Building Bazley's bound for ¹A₁, ³A₁ and ³B₂ in LiHeH₂⁵⁺ (T shape, R = 1.25 bohr)

Two electrons move in the continuum around fixed nuclei: H(1), H(2) and Li are each a distance R from He, with H(1) and H(2) opposite and Li at right angles to them, where R = 1.25. In atomic units Ĥ = h₁ + h₂ + 1/r₁₂, with h = −∇²/2 − 2/r_He − 1/r_H(1) − 1/r_H(2) − 3/r_Li. Energies omit the nuclear repulsion, 2·2/1.25 + 6/1.25 + 2·3/1.768 + 1/2.5 ≈ 11.794. The point group is C2v, with He at (0, 0, −0.54), H(1) at (0, 1.25, −0.54), H(2) at (0, −1.25, −0.54) and Li at (0, 0, 0.71). In each of the sectors ¹A₁ (totally symmetric), ³A₁ and ³B₂ (transforming like y), the levels are E₀ ≤ E₁ ≤ …, with each multiplet counted once. Which configurations carry the lower bound on E₀?

Bounds are rounded outwards (lower ones down, upper ones up). Gaps and percentages come from the printed numbers.

The states of h below −1.85 are counted by the eigenvalues above 1 of its Birman–Schwinger kernel. Expanding that in 1540 Sturmians, with a bound on the rest, shows that eigenvalue number 14 is at most 0.963, so there are only 13: 6×a₁ + 3×b₂ + 3×b₁ + a₂. Gaussian orbitals |i⟩ approximate those, and 3×a₁ + b₂ + 2×b₁ more, marked °, allow for correlation. Bounds on their residuals prove h ≥ Σ eᵢ|i⟩⟨i| − 1.85(1 − P), where P projects on all 19. These are the main ones used below, with their radius about the centre of charge, their mean inverse distance from each kind of centre (which shows where they sit) and their e:

orbital | √⟨r²⟩ | ⟨1/r_He⟩ | ⟨1/r_H(1)⟩ | ⟨1/r_Li⟩ | e
1a₁ | 0.834 | 1.00 | 0.61 | 2.76 | −7.379
2a₁ | 0.929 | 2.04 | 0.78 | 1.19 | −5.570
1b₂ | 1.34 | 0.88 | 0.92 | 0.77 | −4.021
3a₁ | 1.7 | 0.84 | 0.78 | 0.69 | −3.201
4a₁ | 1.6 | 0.89 | 0.62 | 0.82 | −2.818
2b₂ | 1.7 | 0.65 | 0.68 | 0.80 | −2.731
5a₁ | 2.0 | 0.61 | 0.57 | 0.81 | −2.602
3b₂ | 2.6 | 0.53 | 0.50 | 0.49 | −2.053
7a₁° | 1.9 | 1.02 | 0.81 | 0.83 | −1.602
8a₁° | 1.5 | 1.45 | 0.61 | 1.71 | −1.341
4b₂° | 1.8 | 0.70 | 0.68 | 1.15 | −1.264
9a₁° | 1.8 | 0.87 | 0.62 | 1.87 | −1.076

Without repulsion a configuration has its bare energy, the sum of its e. A state with an electron outside P is only known to lie above −7.379 − 1.85 = −9.229, a ceiling on every bound from these orbitals. Bazley's projection restores part of the repulsion: by Cauchy–Schwarz, 1/r₁₂ is at least the operator that is (Q r₁₂ Q)⁻¹ on a set Q of configurations and 0 elsewhere, so that replacement lowers every level. A bound is set either by an eigenvalue of the matrix inside Q or by something left outside. Q starts from the lowest configuration. Each later step adds the lowest one outside if that holds the bound down, and otherwise the one that gains most at that step. The first few give a certificate: with their bare energies D on a diagonal and a rounded matrix M ≥ Q r₁₂ Q, completing squares in D + M⁻¹ − x leaves as many negative ones as there are eigenvalues below x. That is done with the exact M⁻¹ and shown rounded, without terms under 0.0005, and rounding M and x can leave it a little below the table's row for the same configurations. The conclusions use each table's last row, and not these short certificates.

¹A₁ has 9·10/2 (a₁⊗a₁) + 4·5/2 (b₂⊗b₂) + 5·6/2 (b₁⊗b₁) + 1·2/2 (a₂⊗a₂) = 71 configurations. From above, 256 correlated Gaussians give −13.2498, which leaves 1.5082 to recover from bare (1a₁)².

added to Q | its bare energy | bound set by | E₀ ≥ | recovered
(1a₁)² | −7.379 − 7.379 = −14.758 | Q's matrix | −13.525 | 81.8%
1a₁ 2a₁ | −7.379 − 5.570 = −12.949 | Q's matrix | −13.499 | 83.5%
(2a₁)² | −5.570 − 5.570 = −11.140 | Q's matrix | −13.482 | 84.6%
1a₁ 3a₁ | −7.379 − 3.201 = −10.580 | Q's matrix | −13.467 | 85.6%
1a₁ 5a₁ | −7.379 − 2.602 = −9.981 | Q's matrix | −13.451 | 86.7%
1a₁ 9a₁° | −7.379 − 1.076 = −8.455 | Q's matrix | −13.427 | 88.3%
1a₁ 7a₁° | −7.379 − 1.602 = −8.981 | Q's matrix | −13.414 | 89.1%
all 71 |  | Q's matrix | −13.353 | 93.2%

For the first three, with x = −13.485:

rows of M | rows of M⁻¹, to four decimals | diagonal of D + M⁻¹ − x
0.812  −0.221  0.142 | 1.3185  0.2366  −0.1294 | 0.0455
−0.221  1.130  −0.186 | 0.2366  0.9526  0.1297 | 1.4886
0.142  −0.186  1.107 | −0.1294  0.1297  0.9417 | 3.2867

The quadratic form is about 3.287(v₃ − 0.039v₁ + 0.039v₂)² + 1.483(v₂ + 0.163v₁)² + 0.0011v₁². Outside Q nothing is below 1a₁ 3a₁ at −10.580, so E₀ ≥ −13.485, against the table's −13.482.

³A₁ has 9·8/2 (a₁⊗a₁) + 4·3/2 (b₂⊗b₂) + 5·4/2 (b₁⊗b₁) = 52 configurations. From above, 256 correlated Gaussians give −12.1672, which leaves 0.7818 to recover from bare 1a₁ 2a₁.

added to Q | its bare energy | bound set by | E₀ ≥ | recovered
1a₁ 2a₁ | −7.379 − 5.570 = −12.949 | Q's matrix | −12.242 | 90.4%
2a₁ 4a₁ | −5.570 − 2.818 = −8.388 | Q's matrix | −12.232 | 91.7%
1a₁ 4a₁ | −7.379 − 2.818 = −10.197 | Q's matrix | −12.226 | 92.5%
2a₁ 8a₁° | −5.570 − 1.341 = −6.911 | Q's matrix | −12.221 | 93.1%
1a₁ 5a₁ | −7.379 − 2.602 = −9.981 | Q's matrix | −12.217 | 93.6%
2a₁ 7a₁° | −5.570 − 1.602 = −7.172 | Q's matrix | −12.213 | 94.1%
2a₁ 3a₁ | −5.570 − 3.201 = −8.771 | Q's matrix | −12.208 | 94.8%
all 52 |  | Q's matrix | −12.187 | 97.5%

For the first three, with x = −12.227:

rows of M | rows of M⁻¹, to four decimals | diagonal of D + M⁻¹ − x
1.415  −0.202  −0.178 | 0.7267  0.0792  0.0689 | 0.0047
−0.202  1.763  0.103 | 0.0792  0.5778  −0.0258 | 4.4168
−0.178  0.103  1.759 | 0.0689  −0.0258  0.5770 | 2.6070

The quadratic form is about 4.417(v₂ + 0.018v₁ − 0.006v₃)² + 2.607(v₃ + 0.027v₁)² + 0.0014v₁². Outside Q nothing is below 1a₁ 3a₁ at −10.580, so E₀ ≥ −12.227, against the table's −12.226.

³B₂ has 9·4 (a₁⊗b₂) + 5·1 (b₁⊗a₂) = 41 configurations. From above, 256 correlated Gaussians give −10.6970, which leaves 0.7030 to recover from bare 1a₁ 1b₂.

added to Q | its bare energy | bound set by | E₀ ≥ | recovered
1a₁ 1b₂ | −7.379 − 4.021 = −11.400 | Q's matrix | −10.767 | 90.0%
1a₁ 3b₂ | −7.379 − 2.053 = −9.432 | Q's matrix | −10.756 | 91.6%
1b₂ 3a₁ | −4.021 − 3.201 = −7.222 | Q's matrix | −10.749 | 92.6%
1a₁ 2b₂ | −7.379 − 2.731 = −10.110 | Q's matrix | −10.742 | 93.6%
2a₁ 2b₂ | −5.570 − 2.731 = −8.301 | Q's matrix | −10.737 | 94.3%
1b₂ 7a₁° | −4.021 − 1.602 = −5.623 | Q's matrix | −10.735 | 94.6%
2a₁ 4b₂° | −5.570 − 1.264 = −6.834 | Q's matrix | −10.733 | 94.9%
all 41 |  | Q's matrix | −10.722 | 96.4%

For the first three, with x = −10.75:

rows of M | rows of M⁻¹, to four decimals | diagonal of D + M⁻¹ − x
1.581  −0.304  −0.223 | 0.6556  0.0770  0.0589 | 0.0056
−0.304  2.534  0.073 | 0.0770  0.4040  −0.0052 | 1.7220
−0.223  0.073  2.386 | 0.0589  −0.0052  0.4248 | 3.9528

The quadratic form is about 3.953(v₃ + 0.015v₁ − 0.001v₂)² + 1.722(v₂ + 0.045v₁)² + 0.0013v₁². Outside Q nothing is below 1a₁ 2b₂ at −10.110, so E₀ ≥ −10.75, against the table's −10.749.

Taking out of the full Q every configuration with an orbital of one symmetry lowers the bounds by:

orbitals | ¹A₁ | ³A₁ | ³B₂
a₁ | 1.405 (to bare (1a₁)²) | 0.762 (to bare 1a₁ 2a₁) | 0.678 (to bare 1a₁ 1b₂)
b₂ | 0.012 | 0.001 | 0.678 (to bare 1a₁ 1b₂)
b₁ | 0.016 | 0.002 | 0.002
a₂ | under 0.001 | unused | 0.002

The full bounds took 16 s. In the vector that attains each (uncertified), the slack comes from the projected repulsion and from replacing h by e. Those two parts reach from the unrounded bound up to that vector's own true energy, and so need not add up to the gap to the Gaussians' upper bound. That gap is also given relative to the ionization energy (the ion's ground energy, from a separate trial function, less this level's upper bound: −7.377 + 13.249 = 5.872 for ¹A₁, −7.377 + 12.167 = 4.790 for ³A₁, −7.377 + 10.697 = 3.320 for ³B₂).

sector | leading weights | true − projected repulsion | ⟨h₁ + h₂⟩ − bare | gap
¹A₁ | (1a₁)² 0.949, 1a₁ 2a₁ 0.041, (2a₁)² 0.0033 | 1.3983 − 1.2855 = 0.1128 | 0.0080 | 0.1032 (1.8%)
³A₁ | 1a₁ 2a₁ 0.996, 1a₁ 4a₁ 0.0011, 2a₁ 4a₁ 0.00051 | 0.7659 − 0.7498 = 0.0161 | 0.0047 | 0.0198 (0.41%)
³B₂ | 1a₁ 1b₂ 0.989, 1a₁ 2b₂ 0.0069, 1a₁ 3b₂ 0.0024 | 0.6844 − 0.6593 = 0.0251 | 0.0042 | 0.0250 (0.75%)